A Landau-level droplet of seven spin-polarized fermions at L = 29 with Gaussian repulsion: bounds from smaller clusters

Seven spin-polarized fermions in the plane are restricted to one Landau level, with orbitals of angular momentum 0, 1, 2, … and total angular momentum L = 29, which leaves 21 states. A pair of relative angular momentum m (odd) has the energy V_m = (9/10)^m, as for a Gaussian potential in the lowest level. Bound the least interaction energy E.

Bounds are rounded outwards (lower ones down, upper ones up), the certificate's constant down, and the first term of each S(x) up. Gaps come from the printed numbers.

The energy is Σ V_m n_m, where n_m ≥ 0 is the mean number of pairs with that m, so conditions on the n_m bound it from below. The m of the 21 pairs sum to 7/2 times the part of L that isn't in the centre of mass, so Σ m n_m ≤ 7·29/2 = 101.5, a mean m ≤ 29/6. The optimum, on the convex hull of V_m, is n₃ = 1.75 and n₅ = 19.25, with V₃ = 0.729 and V₅ ≈ 0.5905, so E ≥ 1.75·0.729 + 19.25·0.5905 → 12.64.

The guiding-centre structure factor at wave number √x is a mean square. Averaged over directions, that says S(x) = 3.5 exp(x/2) + Σ n_m L_m(x) ≥ 0, with Laguerre's L_m. With the first term rounded up, that optimum has S(0.7) ≈ 4.97 + 1.75·(−0.422) + 19.25·(−0.573) ≈ −6.8. Imposing it at 19 points up to x = 5 gives 13.18, at n₁ ≈ 5.58, n₃ ≈ 3.03, n₅ ≈ 1.32, n₇ ≈ 9.71 and n₉ ≈ 1.36 (rounded afterwards). The rounded certificate is V_m ≥ 0.9202 − 0.0548 m + 0.109 L_m(0.6) + 0.00331 L_m(3) + 0.000822 L_m(4) for m = 1, 3, …, 29, so E ≥ 21·0.9202 − 0.0548·101.5 − 0.109·4.73 − 0.00331·15.69 − 0.000822·25.87 ≥ 13.17. The unrounded certificate, which isn't printed, proves the stronger 13.18.

Clusters give another bound. Let e_k(M) be the least energy of k particles with angular momentum M. Any k of the seven have the same energy per pair as the whole, and a mean internal M ≤ 29(k − 1)/6, so the lower convex hull of e_k over all M ≤ 29 bounds that energy. Only M near the mean are listed, but the hull also takes in the others, bounded by diagonalization or by the hull for k − 1.
k = 3, mean M ≤ 29/3: for M = 5 to 14, e₃ ≥ 2.3457, 2.2052, 2.1501, 2.0288, 1.8906, 1.8762, 1.7532, 1.6209, 1.6209, 1.5152. The hull rests on M = 9 and 12, so E ≥ (21/3)·[(7/9)·1.8906 + (2/9)·1.6209] ≥ 12.81.
k = 4, mean M ≤ 29/2: for M = 10 to 19, e₄ ≥ 4.3019, 4.2489, 4.0653, 3.9292, 3.7809, 3.7142, 3.5895, 3.4681, 3.3299, 3.2917. The hull rests on M = 14 and 18, so E ≥ (21/6)·[(7/8)·3.7809 + (1/8)·3.3299] ≥ 13.03.
k = 5, mean M ≤ 58/3: for M = 15 to 24, e₅ ≥ 6.9347, 6.85, 6.6866, 6.4966, 6.3507, 6.1757, 6.1061, 5.9525, 5.7996, 5.6774. The hull rests on M = 15 and 20, so E ≥ (21/10)·[(2/15)·6.9347 + (13/15)·6.1757] ≥ 13.18.
k = 6, mean M ≤ 145/6: for M = 20 to 29, e₆ ≥ 10.2583, 10.0366, 9.9789, 9.7609, 9.5625, 9.3796, 9.2169, 9.0155, 8.9686, 8.7826. The hull rests on M = 21 and 27, so E ≥ (21/15)·[(17/36)·10.0366 + (19/36)·9.0155] ≥ 13.29.

From above, the best single configuration, in the orbitals 1, 2, 3, 4, 5, 6, 8, has n₁, n₃, …, n₁₅ ≈ 5.90, 4.35, 4.07, 3.15, 2.02, 1.10, 0.42, 0 and, from all its unrounded n_m, E ≤ 13.63. Diagonalization gives 5.89, 4.68, 3.53, 3.10, 1.60, 0.97, 0.75, 0.37 and E ≤ 13.50.
bound | largest matrix | E ≥ | gap/13.50 | time
pairs | 1 | 12.64 | 6.4% | –
pairs and S(x) | 1 | 13.18 | 2.4% | 5 ms
k = 3 | 16 | 12.81 | 5.1% | 9 ms
k = 4 | 108 | 13.03 | 3.5% | 20 ms
k = 5 | 101 | 13.18 | 2.4% | 20 ms
k = 6 | 90 | 13.29 | 1.6% | 20 ms

For L = 26 to 31, the best of these methods, rerun at each L, put E in [13.89, 14.04], [13.69, 13.80], [13.49, 13.56], [13.29, 13.50], [13.09, 13.28], [12.89, 13.05]. So it falls strictly on reaching L = 27, 28, 30 and 31, where the lowest state can't be a centre-of-mass excitation.